Ground-state bootstrap of coupled anharmonic modes

On the whole of ℝ³, with ħ = 1, H = ½(p_x² + p_y² + p_z²) + V and
  V = x² + x⁴ + 2y² + 0.5z² + z⁴ + 2xyz + 0.25yz².
Bound the ground energy E₀ on both sides.

Bounds, including derived ones, are rounded outwards (lower ones down, upper ones up). Widths, growth factors and percentages come from the printed numbers, and keep two significant digits.

The ground state is invariant under (x, z) → (−x, −z). The partial derivatives of V are
  V_x = 4x³ + 2yz + 2x
  V_y = 2xz + 0.25z² + 4y
  V_z = 4z³ + 2xy + 0.5yz + z
Stationarity, ⟨[H, O]⟩ = 0, gives
  O = xp_x: ⟨p_x²⟩ = 4⟨x⁴⟩ + 2⟨xyz⟩ + 2⟨x²⟩
  O = yp_y: ⟨p_y²⟩ = 2⟨xyz⟩ + 0.25⟨yz²⟩ + 4⟨y²⟩
  O = zp_z: ⟨p_z²⟩ = 4⟨z⁴⟩ + 2⟨xyz⟩ + 0.5⟨yz²⟩ + ⟨z²⟩
  O = p_y: 2⟨xz⟩ + 0.25⟨z²⟩ + 4⟨y⟩ = 0
  O = xp_z − zp_x: −4⟨x³z⟩ + 4⟨xz³⟩ + 2⟨x²y⟩ + 0.5⟨xyz⟩ − 2⟨yz²⟩ − ⟨xz⟩ = 0
So E₀ = ⟨ε⟩, with ε = 3x⁴ + 3z⁴ + 5xyz + 0.625yz² + 2x² + 4y² + z².

Every state has ⟨O†O⟩ ≥ 0, and the ground state also has ⟨O†[H, O]⟩ ≥ 0, as O cannot lower its energy. For O = ∂_x + W, with a polynomial W, these are ⟨P⟩ ≥ 0 and ⟨N⟩ ≥ 0, where
  P = xV_x + W² − W_x, N = ½V_xx − 2WV_x + 0.5|∇W|², and likewise in the other variables.

From below:
  O = ∂_x + 1.6x: P₁ = 4x⁴ + 2xyz + 4.56x² − 1.6
  O = ∂_y + 1.9y + xz + 0.1z²: P₂ = x²z² + 0.2xz³ + 0.01z⁴ + 5.8xyz + 0.63yz² + 7.61y² − 1.9
  O = ∂_z + 1.4z: P₃ = 4z⁴ + 2xyz + 0.5yz² + 2.96z² − 1.4
  ε − 0.5P₁ − 0.5P₂ − 0.5P₃ = x⁴ − 0.5x²z² − 0.1xz³ + 0.995z⁴ + 0.1xyz + 0.06yz² − 0.28x² + 0.195y² − 0.48z² + 2.45
This equals 2.33 + vᵀGv, where the positive pivots of G's Gaussian elimination show that it is a sum of squares:
  v = (z², y, xz, x², 1), G = [0.995, 0.03, −0.05, −0.3, −0.24; 0.03, 0.195, 0.05, 0, 0; −0.05, 0.05, 0.1, 0, 0; −0.3, 0, 0, 1, −0.14; −0.24, 0, 0, −0.14, 0.12], pivots ≈ 1.0, 0.19, 0.084, 0.91, 0.0082
Hence E₀ ≥ 2.33.

From above:
  O = ∂_x + 2.8x: N₄ = −22.4x⁴ − 11.2xyz − 5.2x² + 4.92
  O = ∂_y + 1.9y − 0.7xz: N₅ = 2.8x²z² + 0.35xz³ − 2xyz − 0.95yz² + 0.245x² − 15.2y² + 0.245z² + 3.805
  O = ∂_z + 2.8z: N₆ = −22.4z⁴ − 11.2xyz − 2.8yz² + 0.4z² + 0.25y + 4.42
  −ε − 0.21N₄ − 0.27N₅ − 0.2N₆ − 0.01V_y = 1.704x⁴ − 0.756x²z² − 0.0945xz³ + 1.48z⁴ + 0.132xyz + 0.1915yz² − 0.97415x² − 0.02xz + 0.104y² − 1.14865z² − 0.09y − 2.94455
This equals −3.48 + vᵀGv:
  v = (z², y, xz, x², 1), G = [1.48, 0.09575, −0.04725, −0.44, −0.574325; 0.09575, 0.104, 0.066, 0, −0.045; −0.04725, 0.066, 0.124, 0, −0.01; −0.44, 0, 0, 1.704, −0.487075; −0.574325, −0.045, −0.01, −0.487075, 0.53545], pivots ≈ 1.5, 0.098, 0.074, 1.5, 0.018
Hence E₀ ≤ 3.48.

Give weight 1 to x and z and weight 2 to y and each momentum. Both conditions, for all O up to a total weight, and stationarity, for products of two such O, form a semidefinite program in the moments. Its least and greatest ⟨H⟩ bound E₀, and its duals are checked exactly. The width between the bounds is relative to the zero-point energy, E₀ − min V ≈ 2.72.

constraints | free moments | lower | upper | width | seconds
⟨V⟩ with position moments only | 13 | −0.0001 | none | — | 0.02
weight 2, without ⟨O†[H, O]⟩ ≥ 0 | 11 | 2.40 | none | — | 0.03
weight 2 (10 operators) | 11 | 2.40 | 3.34 | 0.35 | 0.04
weight 3 (22 operators) | 34 | 2.7166 | 2.749 | 0.012 | 0.1
weight 4 (49 operators) | 68 | 2.718970 | 2.71921 | 8.8×10⁻⁵ | 0.9
weight 5 (91 operators) | 146 | 2.71898102 | 2.71898145 | 1.6×10⁻⁷ | 8

Trial states give E₀ ≤ 2.730 (Hartree product) and E₀ ≤ 2.71898105 (24 oscillator states a variable). The bootstrap's upper bound passes the first at weight 4.

With constraints left out at weight 4, each bound's distance from the opposite end of the best interval, [2.71898102, 2.71898105], grows by the factor in brackets:

restriction | lower | upper
momenta appear in no product | 2.7125 (×590) | 3.31 (×2600)
no product of two momenta | 2.718889 (×8.3) | 2.71935 (×1.6)
⟨O†[H, O]⟩ ≥ 0 only to weight 3, stationarity kept | 2.7168 (×200) | 2.746 (×120)
no O of weight 4 acts on x | 2.71816 (×74) | 2.730 (×48)
no O of weight 4 acts on z | 2.7176 (×120) | 2.735 (×70)

The same constraints bound other means. The further columns are uncertified.

mean of | certified at weight 4 | a loose optimum at weight 2, without ⟨O†[H, O]⟩ ≥ 0 | Hartree product state
y | [−0.01719, −0.01716] | −0.023 | −0.016
x² | [0.23608, 0.23630] | 0.2969 | 0.23
y² | [0.25391, 0.25393] | 0.28 | 0.25
z² | [0.26017, 0.26043] | 0.35 | 0.26
x²y² | [0.06084, 0.06091] | not fixed | 0.058
y²z² | [0.06718, 0.06725] | not fixed | 0.064
xz | [0.001797, 0.001831] | 0.0029 | 0 within 10⁻⁴
x⁴ | [0.15600, 0.15618] | 0.08815 | 0.15
p_x² | [1.07553, 1.07582] | 0.84 | 1.08

The loose optimum has ⟨x⁴⟩/⟨x²⟩² = 1.00, as if |x| took a single value, while the true ratio is in [2.793, 2.803]. The variance of x is at least 0.236, so the dipole sum rule makes its polarizability at least 4 × 0.236² ≥ 0.222. A Gaussian with variances 0.23, 0.25 and 0.25, centred at (0, −0.02, 0), gives E₀ ≤ 2.7443, above the best upper bound by 0.93% of the zero-point energy.